O(3) quantum rotors on the body-centred cubic lattice

Each site of the infinite body-centred cubic lattice has a unit vector n with 3 components, whose squared angular momentum L² has levels l(l + 1). A site has 8 neighbours.
H = ½ Σ L_i² − (1/8) Σ_⟨ij⟩ n_i·n_j.
Bound the ground-state energy per site, e.

Bounds are rounded outwards (lower ones down, upper ones up). Gaps come from the printed bounds.

Write the coupling as −½n·γn, where the matrix γ has 1/8 on bonds. Then −1 ≤ γ ≤ 1, and dropping L² gives e ≥ −1/2. Next give each bond the share |γ_ij| of its ends' kinetic energy. Its ground state is rotation invariant, and there it is |γ_ij| times the pendulum L² − cos θ, with cos θ = n_i·n_j, which is tridiagonal on the zonal harmonics C_l, since cos θ C_l = ((l + 1)C_(l+1) + l C_(l−1))/(2l + 1). Its off-diagonal entries are negative, so putting any positive numbers in place of the C_l bounds it by the least ratio of a row's value to its C_l. Successive ratios C_l/C_(l−1) = 0.158, 0.072, 1, 1, … give at least −0.1581. The shares add up to ½ per site, so e ≥ −0.0791.

Completing a square gives L_i² ≥ div F_i − F_i² for any tangent field F_i. For a matrix B = b(γ), let F_i be the part of (Bn)_i tangent to the sphere, and s = n_i·(Bn)_i. Then L_i² ≥ 2(B_ii − s) + s² − (Bn)_i², and s² − 2s ≥ −1. What is left of H is a quadratic form in unit vectors, which its extreme eigenvalue bounds, so
e ≥ tr b − 1/2 − ½ max(b² + γ),
with the trace taken per site and the maximum over −1 ≤ γ ≤ 1. Closed walks give tr γ² = 8/8² = 1/8, tr γ⁴ = 216/8⁴ and tr γ⁶ = 8000/8⁶, while tr γ = tr γ³ = tr γ⁵ = 0.
b = 1.16 − 0.431γ has tr b = 1.16 and b² + γ = 1.3456 + 0.00008γ + 0.185761γ² ≤ 1.5315, so e ≥ −0.1058.
b = 1.105 − 0.471γ − 0.161γ² has tr b ≈ 1.08488 and b² + γ = 1.221025 − 0.04091γ − 0.133969γ² + 0.151662γ³ + 0.025921γ⁴ ≤ 1.2238, so e ≥ −0.0271.
b = 1.082 − 0.462γ − 0.139γ² − 0.068γ³ has tr b ≈ 1.06463 and b² + γ = 1.170724 + 0.000232γ − 0.087352γ² − 0.018716γ³ + 0.082153γ⁴ + 0.018904γ⁵ + 0.004624γ⁶ ≤ 1.1708, so e ≥ −0.0208.
The spherical model's b = √(1.113 − γ) has tr b ≥ 1.03969 by Gauss quadrature, so e ≥ −0.0169.

From above, independent rotors with |ψ|² = exp(κ cos θ) have ⟨cos θ⟩ = m(κ) = coth κ − 1/κ and energy ¼κm − ½m². No κ that was tried goes below 0. Let h = γn. The Jastrow state |ψ|² = exp(½β Σ n·h) has, by parts, the energy (¼β − ½)⟨n·h⟩. Take β = 0.94. Given the neighbours, n·h has the mean |h|m(β|h|). As m(x)/x falls, |h| ≤ 1, and ⟨h²⟩ ≥ 1/8 by Griffiths' inequality, ⟨n·h⟩ ≥ (1/8)m(0.94) ≥ 0.03703, and e ≤ −0.0098.

The table collects the lower bounds, by the degree of b. Gaps to −0.0098 are relative to the best trial state's |e|, 0.0098.
method | e ≥ | gap | seconds
single bonds | −0.0791 | 707% | –
degree 1 | −0.1058 | 980% | 0.007
degree 2 | −0.0271 | 177% | 0.01
degree 3 | −0.0208 | 112% | 0.01
degree 5 | −0.0175 | 79% | 0.02
degree 8 | −0.0169 | 72% | 0.04
square root | −0.0169 | 72% | 0.2
So −0.0169 ≤ e ≤ −0.0098. Second-order perturbation theory gives −(4 × 1/64)/6 ≈ −0.0104, which isn't excluded. Spin waves give −1/2 + 0.981 ≈ 0.48, above a trial state.

With the coupling scaled, and the better lower bound's gap relative to the size of the upper bound:
factor | e ≥ (bonds) | e ≥ (square root) | e ≤ | state | gap
1/8 | −0.001310 | −0.000246 | −0.000162 | Jastrow | 52%
1/4 | −0.00520 | −0.00099 | −0.00064 | Jastrow | 55%
1/2 | −0.02056 | −0.00397 | −0.00256 | Jastrow | 55%
2 | −0.279 | −0.113 | −0.034 | Jastrow | 232%
4 | −0.854 | −0.539 | −0.401 | product | 34%
16 | −5.436 | −4.577 | −4.383 | product | 4.4%